Temple and Schur bounds for Mn₂Fe₂ as a butterfly

Sites 1, 2 are Mn²⁺ (s = 5/2); sites 3, 4 are Fe³⁺ (s = 5/2). H = Σ J Sᵢ·Sⱼ over 5 bonds (model values, cm⁻¹):
J = 10 on 1–3, 2–3
J = 5 on 2–4
J = 4 on 1–4
J = 3 on 1–2
Bound E(S), the lowest energy of total spin S, and find the ground state's spin.

Bounds are rounded outwards (lower ones down, upper ones up), and the squared elements w and the terms of Schur's sum are rounded up. Errors and differences come from the printed numbers.

With S(…) summing spins, H is H₀ = 3 S₁·S₂ + 10 S(1,2)·S₃ + 4 S(1,2,3)·S₄ plus V = S₂·S₄ − 4 S₃·S₄. If S(1,2) and S(1,2,3) have spins a and b, H₀ has Kambe's levels ε = −3.5 a(a+1) + 3 b(b+1) + 2 S(S+1) − 87.5. Piece by piece,
  S₂·S₄ ≥ −(5/2)×(5/2 + 1) = −8.75
  −4 S₃·S₄ ≥ −4×(5/2)×(5/2) = −25
So V ≥ −8.75 − 25 = −33.75.

By Weyl, a sector's nth level is at least its nth ε − 33.75; ρ is this bound for n = 2. Its first Kambe state has ⟨H⟩ = η ≥ E, where each bond of V adds J × projection factors × the dot product of the groups it joins. V's squared elements w to other states follow from 6j symbols, and only nonzero ones are listed. Temple gives E ≥ η − Σw/(ρ − η) if η < ρ. The Schur complement gives E ≥ L if L < ρ and Σ w/(ε − 33.75 − L) ≤ η − L.

S = 0, 6 multiplets: (a, b) = (5, 5/2) at ε = −166.25, (4, 5/2) at −131.25, (3, 5/2) at −103.25, (2, 5/2) at −82.25, …
  η = −166.25 + 1×(6/7)×(−35/4) − 4×(−5/7)×(−35/4) = −198.75, and ρ = −165.
  To (4, 5/2) at −131.25: w < 1.91
  Temple: E ≥ −198.75 − 1.91/33.75 ≥ −198.8066.
  Schur: L = −198.8065 works, as 1.91/33.8065 ≤ 0.0565 ≤ 0.0565.

S = 1, 15 multiplets: (a, b) = (5, 5/2) at ε = −162.25, (4, 3/2) at −142.25, (5, 7/2) at −141.25, (4, 5/2) at −127.25, …
  η = −162.25 + 1×(6/7)×(−31/4) − 4×(−5/7)×(−31/4) = −5349/28, between −191.035715 and −191.035714, and ρ = −176.
  To (4, 3/2) at −142.25: w < 1.426
  To (5, 7/2) at −141.25: w = (1 + 2×4)²×75/98 < 61.99
  To (4, 5/2) at −127.25: w < 1.4982
  To (4, 7/2) at −106.25: w < 0.0094483
  Temple: E ≥ −191.035715 − 64.9236483/15.035714 ≥ −195.3537.
  Schur: L = −194.3604 works, as 1.426/18.3604 + 61.99/19.3604 + 1.4982/33.3604 + 0.0094483/54.3604 ≤ 0.077668 + 3.201897 + 0.04491 + 0.000174 = 3.324649 ≤ 3.324685.

Diagonalization certifies −198.783229 ≤ E(0) ≤ −198.783228. Errors from that upper end, relative to η − E ≈ −198.75 + 198.783228 = 0.033228, with Schur and Ritz keeping the lowest Kambe states exactly:
  Weyl: ≥ −200 (3662%)
  Temple: ≥ −198.8066 (70%)
  1 state: ≥ −198.8065 (70%), ≤ −198.75 (100%)
  2 states: ≥ −198.783253 (0.075%), ≤ −198.783193 (0.11%)
Second-order perturbation theory, −198.75 − 1.91/35 ≈ −198.8046, is too low by 64% of η − E.

For other spins Weyl gives E(2) ≥ −188 from (5, 5/2), E(3) ≥ −176 from (5, 5/2), E(4) ≥ −160 from (5, 5/2), and no less for the rest. So S = 0 is lowest, by between −194.3604 + 198.783228 = 4.422828 and −191.035714 + 198.783229 = 7.747515 cm⁻¹.